Ternary alloy on the square lattice: how to share the energy among clusters

The infinite square lattice consists of the integer points (x, y), with metric R² = x² + y². Each site holds an atom X, Y or Z. An X or Y has the energy −μ, and a pair of them has V, labelled by its symmetry class and species. Z has no energy.

class | R² | example | pairs per site
1 | 1 | (0,0) to (1,0) | 2

Bound the ground-state energy per site, E₀, for (V₁_XX, V₁_YY, V₁_XY, μ_X, μ_Y) = (3, 2, −1, 1, 2), (4, 4, 3, 2, 1) and (8, 9, 4, 3, 15).

With θ and P the fractions of sites and of ordered pairs that hold those species, the energy per site is E = 2V₁_XX P₁_XX + 2V₁_YY P₁_YY + 4V₁_XY P₁_XY − μ_X θ_X − μ_Y θ_Y. If a cluster's energy ε averages to E over its symmetry images, then E₀ ≥ min ε. Equal shares divide each coefficient by the number of such terms in the cluster. Optimized shares, from a linear program, move weight between terms that are congruent under the lattice's symmetries. Consistent marginals also allow differences of congruent products that are not in H, which average to zero too. Every bound is checked exactly on all states. The clusters need not be nested, and a site's letter also stands for its value.

sites | cluster | terms in θ_X, θ_Y, P₁_XX, P₁_YY, P₁_XY | states up to symmetry
4 | a (0,0), b (1,0), c (0,1), d (1,1) | 4, 4, 4, 4, 8 | 21
5 | a (0,−1), b (−1,0), c (0,0), d (1,0), e (0,1) | 5, 5, 4, 4, 8 | 63
6 | a (0,0), b (1,0), c (2,0), d (0,1), e (1,1), f (2,1) | 6, 6, 7, 7, 14 | 216
8 | a (0,0), b (1,0), c (2,0), d (0,1), e (2,1), f (0,2), g (1,2), k (2,2) | 8, 8, 8, 8, 16 | 954

The 4-site cluster can be checked by hand. The table below lists its states up to symmetry, with their sums of the terms in θ_X, θ_Y, P₁_XX, P₁_YY, P₁_XY, and their energies.
For (3, 2, −1, 1, 2), equal shares for (θ_X, θ_Y, P₁_XX, P₁_YY, P₁_XY) are (−1/4, −1/2, 3/2, 1, −1/2), which gives ε₁ ≥ −7/2.
For (4, 4, 3, 2, 1), equal shares are (−1/2, −1/4, 2, 2, 3/2), which gives ε₂ ≥ −1.
For (8, 9, 4, 3, 15), equal shares are (−3/4, −15/4, 4, 9/2, 2), which gives ε₃ ≥ −15/2.

abcd | sums of its terms | 4ε₁ | 4ε₂ | 4ε₃
ZZZZ | 0, 0, 0, 0, 0 | 0 | 0 | 0
ZZZX | 1, 0, 0, 0, 0 | −1 | −2 | −3
ZZZY | 0, 1, 0, 0, 0 | −2 | −1 | −15
ZZXX | 2, 0, 1, 0, 0 | 4 | 4 | 10
ZZXY | 1, 1, 0, 0, 1 | −5 | 3 | −10
ZZYY | 0, 2, 0, 1, 0 | 0 | 6 | −12
ZXXZ | 2, 0, 0, 0, 0 | −2 | −4 | −6
ZXXX | 3, 0, 2, 0, 0 | 9 | 10 | 23
ZXXY | 2, 1, 0, 0, 2 | −8 | 7 | −5
ZXYZ | 1, 1, 0, 0, 0 | −3 | −3 | −18
ZXYX | 2, 1, 1, 0, 1 | 0 | 9 | 3
ZXYY | 1, 2, 0, 1, 1 | −3 | 10 | −7
ZYYZ | 0, 2, 0, 0, 0 | −4 | −2 | −30
ZYYX | 1, 2, 0, 0, 2 | −9 | 8 | −17
ZYYY | 0, 3, 0, 2, 0 | 2 | 13 | −9
XXXX | 4, 0, 4, 0, 0 | 20 | 24 | 52
XXXY | 3, 1, 2, 0, 2 | 3 | 21 | 24
XXYY | 2, 2, 1, 1, 2 | 0 | 22 | 14
XYYX | 2, 2, 0, 0, 4 | −14 | 18 | −4
XYYY | 1, 3, 0, 2, 2 | −3 | 23 | 4
YYYY | 0, 4, 0, 4, 0 | 8 | 28 | 12

For (3, 2, −1, 1, 2), take species Y where x + y ≡ 0 mod 2; otherwise species X (2-site √2×√2 cell). Its moments (θ_X, θ_Y, P₁_XX, P₁_YY, P₁_XY) are (1/2, 1/2, 0, 0, 1/2), so E₀ ≤ −7/2. The table gives a lowest state of each cluster under equal shares, and its lower bounds. Gaps, in brackets, are relative to the ordering energy (a uniformly random configuration’s energy minus this one’s), −1/3 + 7/2 = 19/6. Consistent marginals gain nothing over optimized shares on these clusters. An entry “same” repeats the bound to its left.

sites | lowest state | equal | optimized
4 | XYYX | −7/2 | same
5 | YYXYY | −19/5 (9.5%) | −7/2
6 | XYXYXY | −7/2 | same
8 | XYXYYXYX | −7/2 | same

So E₀ = −7/2. On 5 sites equal shares pick YYXYY, which, averaged over the cluster's symmetries, gives ⟨aˣcʸ⟩ = 0 but ⟨aʸcˣ⟩ = 1 (aˣ is 1 if a holds X, and otherwise 0), although these are congruent.

For (4, 4, 3, 2, 1), take species X where x + y ≡ 0 mod 2; otherwise species Z (2-site √2×√2 cell). Its moments are (1/2, 0, 0, 0, 0), so E₀ ≤ −1. Gaps, in brackets, are relative to the ordering energy, 19/9 + 1 = 28/9. Consistent marginals gain nothing over optimized shares on these clusters.

sites | lowest state | equal | optimized
4 | ZXXZ | −1 | same
5 | XXZXX | −8/5 (19%) | −1
6 | ZXZXZX | −1 | same
8 | ZXZXXZXZ | −1 | same

So E₀ = −1. On 5 sites equal shares pick XXZXX, which gives ⟨cˣ⟩ = 0 but ⟨aˣ⟩ = 1.

For (8, 9, 4, 3, 15), take species Y where x + y ≡ 0 mod 2; otherwise species Z (2-site √2×√2 cell). Its moments are (0, 1/2, 0, 0, 0), so E₀ ≤ −15/2. Gaps, in brackets, are relative to the ordering energy, −4/9 + 15/2 = 127/18. Consistent marginals gain nothing over optimized shares on these clusters.

sites | lowest state | equal | optimized
4 | ZYYZ | −15/2 | same
5 | YYZYY | −12 (64%) | −15/2
6 | ZYZYZY | −15/2 | same
8 | ZYZYYZYZ | −15/2 | same

So E₀ = −15/2. On 5 sites equal shares pick YYZYY, which gives ⟨cʸ⟩ = 0 but ⟨aʸ⟩ = 1.

The linear programs for the two largest clusters took 0.09 s on 6 sites and 0.3 s on 8 sites.